Vibrational levels v = 0 to 8 of ⁷⁵As¹²⁷I

The ³Σ⁻ state of ⁷⁵As¹²⁷I, not rotating and with electron spin ignored, is modelled in cm⁻¹ on the whole line by

H = −0.7014 d²/dx² + V, V = 22370y² + 300y³ + 700y⁴ − 300y⁵ + 400y⁶, y = 1 − e⁻ˣ < 1.

Here x = 1.4(r − 2.519) for a bond length r in Å, and the reduced mass 47.109 u gives the kinetic coefficient K = 0.7014. V was fitted to CCSD(T)/def2-TZVPP energies from 2.30 to 2.82 Å (rms error 0.2 cm⁻¹ about its unrounded minimum) and made to keep a single well outside that range; the rounded numbers define H.

Enclose the eigenvalues E₀ < … < E₈. Could a single Morse curve have these 9 levels? All claims are about this model, not about experiment.

Bounds, including derived ones and any figure marked "at least", are rounded outwards (lower ones down, upper ones up). Unless stated otherwise, widths and differences come from the printed numbers.

A lower bound on E₈ from a trial function needs one on E₉ first. The Morse curve M = 22400(y + 0.0003)² − 2 lies under V, since V − M ≈ 1.998 − 13.44y − 30y² + 300y³ + 700y⁴ − 300y⁵ + 400y⁶ is never negative for y ≤ 1 (Sturm's theorem). Its levels, 250.7651(v + ½) − 0.7014(v + ½)² − 2, are lower bounds by the min–max principle: E₀ ≥ 123.2, E₁ ≥ 372.5, E₂ ≥ 620.5, E₃ ≥ 867.0, E₄ ≥ 1112.2, E₅ ≥ 1355.9, E₆ ≥ 1598.3, E₇ ≥ 1839.2, E₈ ≥ 2078.8 and E₉ ≥ 2316.9.

As trial functions take φ_v = exp(−(178.42 − v)x − 178.86e⁻ˣ) L_v^(356.84 − 2v)(357.72e⁻ˣ), with L a Laguerre polynomial. They are the eigenfunctions of a Morse curve close to 22438(y + 0.000335)², and their mean energies ε and variances σ² are rational. Kato's inequalities, ε − σ²/(β − ε) ≤ E_v ≤ ε + σ²/(ε − α) for E_(v−1) ≤ α < ε < β ≤ E_(v+1), pass each level's best bound so far to its neighbour. Going down, the first step is 2082.12204 − 3.3660/(2316.9 − 2082.12204) for E₈. Going up from E₀ ≤ 125.1065, the first step is 374.31829 + 1.211/249.21179 for E₁.

v | ε | σ² | lower | upper
0 | 125.10644 | 0.5065 | 125.1044 | 125.1065
1 | 374.31829 | 1.211 | 374.3134 | 374.3232
2 | 622.22073 | 1.458 | 622.2148 | 622.2267
3 | 868.81347 | 1.398 | 868.8077 | 868.8192
4 | 1114.09625 | 1.206 | 1114.0913 | 1114.1012
5 | 1358.06879 | 1.078 | 1358.0643 | 1358.0733
6 | 1600.73079 | 1.231 | 1600.7256 | 1600.7359
7 | 1842.08197 | 1.907 | 1842.0740 | 1842.0899
8 | 2082.12204 | 3.3660 | 2082.1077 | 2082.1361

Lehmann's method uses all functions at once: if (H − λ)(H − 2316.9) is negative on a j-dimensional space, at least j levels lie between λ and 2316.9, and as at most 9 lie below that, E_(9−j) > λ. Take exp(−(170.42 + k)x − 178.86e⁻ˣ) for k = 0, …, N − 1, which span φ₀ to φ₈ at N = 9. With Ritz values from above, the widths for some of the levels, in parts per million of the fundamental (249.2 cm⁻¹), are as follows. The first row is the table above, and the others are taken before rounding. Only the first row's time includes optimizing the exponents.

functions | E₀ | E₁ | E₄ | E₆ | E₇ | E₈ | time
one each | 8.4 | 39 | 40 | 41 | 64 | 110 | 0.99 s
N = 9 | <0.001 | <0.001 | 0.015 | 4.8 | 10 | 42 | 8 ms
N = 13 | <0.001 | <0.001 | <0.001 | <0.001 | <0.001 | 0.18 | 10 ms
N = 17 | <0.001 | <0.001 | <0.001 | <0.001 | <0.001 | <0.001 | 20 ms

For v = 3, 4 and 5, ε is provably below E_v (by up to 0.00043), so the mean alone would have been a false upper bound. The best of these enclosures for ⁷⁵As¹²⁷I, rounded outwards, are:

v | E_v | E_v − 2E_(v−1) + E_(v−2)
0 | [125.10450, 125.10451] | –
1 | [374.31740, 374.31741] | –
2 | [622.22061, 622.22062] | [−1.30971, −1.30967]
3 | [868.81381, 868.81382] | [−1.31003, −1.30999]
4 | [1114.09668, 1114.09669] | [−1.31035, −1.31031]
5 | [1358.06888, 1358.06889] | [−1.31069, −1.31065]
6 | [1600.73007, 1600.73008] | [−1.31103, −1.31099]
7 | [1842.07990, 1842.07991] | [−1.31138, −1.31134]
8 | [2082.11804, 2082.11805] | [−1.31171, −1.31167]

A Morse spectrum has equal second differences, so these levels are not one. Extrapolating it from the lowest three gives 28E₂ − 48E₁ + 21E₀ for v = 8. That lies in [2082.13590, 2082.13687], and is too high by at least 0.017 cm⁻¹.

Gaps and ratios use the printed bounds unless stated. Intermediate decimals and uncertified values are each rounded from full precision.